Ground-state bootstrap of three coupled Kerr oscillators with one-photon driving

Bosonic modes a, b and c have, with no cut-off on the number of quanta,
  H = a†²a² − 2a†a + 0.25(a† + a) + b†²b² − 2b†b + 0.25(b† + b) + c†²c² − 2c†c + 0.25(c† + c) − 0.5(a†b + b†a) − 0.5(a†c + c†a).
Bound its lowest eigenvalue E₀ on both sides.

Bounds, including derived ones, are rounded outwards (lower ones down, upper ones up). Widths and growth factors come from the printed numbers.

Means are taken in a ground state, averaged over (b, c) → (c, b) and complex conjugation, so they are real. The equations of motion are
  [a, H] = 2a†a² − 2a − 0.5b − 0.5c + 0.25
  [b, H] = 2b†b² − 0.5a − 2b + 0.25
  [c, H] = 2c†c² − 0.5a − 2c + 0.25
Stationarity, ⟨[O, H]⟩ = 0, gives
  O = a: 2⟨a†a²⟩ − 2⟨a⟩ − 0.5⟨b⟩ − 0.5⟨c⟩ + 0.25 = 0
  O = b: 2⟨b†b²⟩ − 0.5⟨a⟩ − 2⟨b⟩ + 0.25 = 0
  O = a²: 4⟨a†a³⟩ − 2⟨a²⟩ − ⟨ab⟩ − ⟨ac⟩ + 0.5⟨a⟩ = 0
  O = a†b: −2⟨a†b†a²⟩ + 2⟨b†²ab⟩ − 0.5⟨a†a⟩ + 0.5⟨b†b⟩ + 0.5⟨c†b⟩ + 0.25⟨a⟩ − 0.25⟨b⟩ = 0
  O = ab: 2⟨a†a²b⟩ + 2⟨b†ab²⟩ − 0.5⟨a²⟩ − 4⟨ab⟩ − 0.5⟨b²⟩ − 0.5⟨bc⟩ + 0.25⟨a⟩ + 0.25⟨b⟩ = 0
No operator lowers the ground energy, so ⟨O†[H, O]⟩ ≥ 0:
  O = a: −2⟨a†²a²⟩ + 2⟨a†a⟩ + 0.5⟨b†a⟩ + 0.5⟨c†a⟩ − 0.25⟨a⟩ ≥ 0
  O = a†: 2⟨a†²a²⟩ + 2⟨a†a⟩ − 0.5⟨b†a⟩ − 0.5⟨c†a⟩ + 0.25⟨a⟩ − 2 ≥ 0
  O = b: −2⟨b†²b²⟩ + 0.5⟨b†a⟩ + 2⟨b†b⟩ − 0.25⟨b⟩ ≥ 0
  O = b†: 2⟨b†²b²⟩ − 0.5⟨b†a⟩ + 2⟨b†b⟩ + 0.25⟨b⟩ − 2 ≥ 0
  O = a†a: 0.5⟨b†a⟩ + 0.5⟨c†a⟩ − 0.25⟨a⟩ ≥ 0
  O = a†b: 2⟨a†²b†a²b⟩ − 2⟨a†b†²ab²⟩ + 0.5⟨a†b†a²⟩ + 4⟨a†b†ab⟩ − 0.5⟨b†²ab⟩ − 0.5⟨b†c†ab⟩ − 2⟨b†²b²⟩ − 0.25⟨a†ab⟩ + 0.25⟨b†ab⟩ + 0.5⟨b†a⟩ − 0.25⟨b⟩ ≥ 0

By themselves, squares O†O with O above degree 2 add nothing, since their leading terms can't cancel. They count in the rows that impose both ⟨O†O⟩ ≥ 0 and ⟨O†[H, O]⟩ ≥ 0. The table has the least and greatest ⟨H⟩ that the constraints allow, for all O up to a degree, from exactly checked semidefinite duals. The width between them is relative to 2.59, the best upper bound's gain over the best coherent state, whose energy is about −7.131.

constraints | free moments | lower | upper | width | seconds
squares only | 64 | −9.788 | none | — | 0.1
both, degree 2 | 110 | −9.783 | −3.80 | 2.3 | 0.5
both, degree 3 | 410 | −9.7262 | −9.03 | 0.27 | 42

A trial state with 18 oscillator states a mode gives E₀ ≤ −9.7238. With constraints left out at degree 3, each bound's distance from the opposite end of the best interval, [−9.7262, −9.7238], grows by the factor in brackets:

restriction | lower | upper
O above degree 2 only annihilates | −9.776 (×22) | −4.15 (×8.0)
O above degree 2 has at most one creation operator | −9.750 (×11) | −5.00 (×6.8)
no O above degree 2 mixes modes | −9.750 (×11) | −6.66 (×4.4)
⟨O†[H, O]⟩ ≥ 0 only to degree 2, stationarity kept | −9.740 (×6.8) | −5.18 (×6.5)
⟨O†O⟩ only to degree 2 | −9.771 (×20) | −7.99 (×2.5)

With ⟨H⟩ at most the trial state's energy, the constraints bound other means, beside uncertified values.

mean of | certified at degree 3 | an optimum with squares only
a†a | [1.9058, 1.9134] | 1.91
b†b | [1.7443, 1.7518] | 1.75
a†²a² | [2.317, 2.340] | 2.29
a† + a | [−2.360, −2.339] | −2.28
a†² + a² | [1.695, 1.715] | 1.59
a†b + b†a | [3.091, 3.111] | 3.08
a†b† + ab | [2.076, 2.100] | 1.94
a†b†ab | [3.166, 3.189] | 3.20

The best coherent state, rounded to a = −1.3, b = −1.2 and c = −1.2, gives E₀ ≤ −7.106. On the Fock states |1, 2, 2⟩, |2, 1, 1⟩, |2, 1, 2⟩, |2, 2, 1⟩, |2, 2, 2⟩,
  H = [−6, 0, −1, −1, 0.25√2; 0, −6, 0.25√2, 0.25√2, 0; −1, 0.25√2, −6, 0, 0.25√2; −1, 0.25√2, 0, −6, 0.25√2; 0.25√2, 0, 0.25√2, 0.25√2, −6],
and the vector (1, −0.32, 0.76, 0.76, −0.52) gives E₀ ≤ −7.7. The ratio ⟨a†²a²⟩/⟨a†a⟩² is in [0.632, 0.645], so the number distribution is narrower than Poisson's. The covariance of a†a and b†b is negative, in [−0.186, −0.135].